Bound states of a network with six attractive vertices and four leads

The wires are AB, AD, AJ, BC, CE, CF, DI, EG, FI, GH, HJ of length 1. Half-infinite leads start at A, D, G and H. A continuous ψ has the energy ∫ψ′² + Σαψ(vertex)², with α = −1 at F; α = −1/2 at A, C, E, I and J; α = 0 at G; α = 1 at D; α = 2 at B and H. Count the levels λ = −κ² below the continuum, and bound them.

Bounds on λ and κ are rounded outwards (lower ones down, upper ones up), and for the supersolution κ coth κℓ is rounded down and κ/sinh κℓ up. Percentages and factors come from the printed bounds, and are rounded up.

For given vertex values, named after the vertices, the least energy is approached with ψ linear on the wires and nearly constant on the leads:

5A²/2 + 4B² + 5C²/2 + 3D² + 3E²/2 + F² + 2G² + 4H² + 3I²/2 + 3J²/2 − 2AB − 2AD − 2AJ − 2BC − 2CE − 2CF − 2DI − 2EG − 2FI − 2GH − 2HJ
= 4(B − A/4 − C/4)² + 3(D − A/3 − I/3)² + (3/2)(E − 2C/3 − 2G/3)² + (F − C − I)² + (4/3)(G − C/2 − 3H/4)² + (13/4)(H − 2C/13 − 4J/13)² + (1/6)(I − 2A − 6C)² + (5/4)(A − 9C/5 − 4J/5)² − (642/65)(C + 127J/642)² + (250/321)J².

With one negative square, there is exactly one negative level.

Cutting every wire at its midpoint lowers all levels, and forcing ψ = 0 at a vertex's neighbours raises the lowest. Either way, each attractive vertex is left at the centre of a star, whose κ solves one equation.

vertex | cut star | pinned star
A | κ[1 + 3 tanh(κ/2)] = 1/2, κ ≤ 0.335 | unbound: Σ1/ℓ = 3 ≥ 1/2
C | κ[3 tanh(κ/2)] = 1/2, κ ≤ 0.586 | unbound: Σ1/ℓ = 3 ≥ 1/2
E, I, J | κ[2 tanh(κ/2)] = 1/2, κ ≤ 0.723 | unbound: Σ1/ℓ = 2 ≥ 1/2
F | κ[2 tanh(κ/2)] = 1, κ ≤ 1.044 | unbound: Σ1/ℓ = 2 ≥ 1

So λ₁ ≥ −1.09. No pinned star binds, though the network does.

For given vertex values, the least energy plus κ²∫ψ² is a quadratic form. Its matrix Q has the diagonal α + κ×(leads) + Σκ coth κℓ and the off-diagonals −κ/sinh κℓ. At κ = 0.53, (κ coth κℓ, κ/sinh κℓ) is (1.091, 0.955) for ℓ = 1. Rounded down and applied to (15, 16, 55, 22, 41, 101, 17, 6, 70, 12), Q gives

A: 3.303×15 − 0.955×(16 + 22 + 12) = 1.795
B: 4.182×16 − 0.955×(15 + 55) = 0.062
C: 2.773×55 − 0.955×(16 + 41 + 101) = 1.625
D: 3.712×22 − 0.955×(15 + 70) = 0.489
E: 1.682×41 − 0.955×(55 + 17) = 0.202
F: 1.182×101 − 0.955×(55 + 70) = 0.007
G: 2.712×17 − 0.955×(41 + 6) = 1.219
H: 4.712×6 − 0.955×(17 + 12) = 0.577
I: 1.682×70 − 0.955×(22 + 101) = 0.275
J: 1.682×12 − 0.955×(15 + 6) = 0.129

Such a positive vector with no negative row (a supersolution) makes Q positive semidefinite, so λ₁ ≥ −0.2809. In general Q has one negative pivot for each level below −κ². Take the pivots from A to J.

At κ = 0.52 they are 3.29, 3.90, 2.53, 3.40, 1.32, 0.716, 1.91, 4.22, 0.031, 0.053, and at 0.519 the negative one is J's −0.13, so −0.2704 ≤ λ₁ ≤ −0.2693.

Against that upper bound, κ² of the deepest cut star overstates the binding energy by at most a factor of 4.1, and the supersolution, with κ set just above the numerical ground state's, overstates it by at most 4.4%.

With R the inverse of the zero-energy form's matrix, changing one α by −1/Rᵥᵥ makes that form singular, and a level passes through zero.

vertex | α | Rᵥᵥ | the count becomes
A | −1/2 | 29/40 | 2 for α < −109/58 ≈ −1.88
B | 2 | 0.2553 | 2 for α < about −1.92
C | −1/2 | −0.05100 | 0 for α ≥ about 19.1
D | 1 | 341/1000 | 2 for α < −659/341 ≈ −1.93
E | −1/2 | 241/250 | 2 for α < −741/482 ≈ −1.54
F | −1 | −859/1000 | 0 for α ≥ 141/859 ≈ 0.164
G | 0 | 9/10 | 2 for α < −10/9 ≈ −1.11
H | 2 | 101/250 | 2 for α < −48/101 ≈ −0.475
I | −1/2 | −2/125 | 0 for α ≥ 62
J | −1/2 | 321/250 | 2 for α < −821/642 ≈ −1.28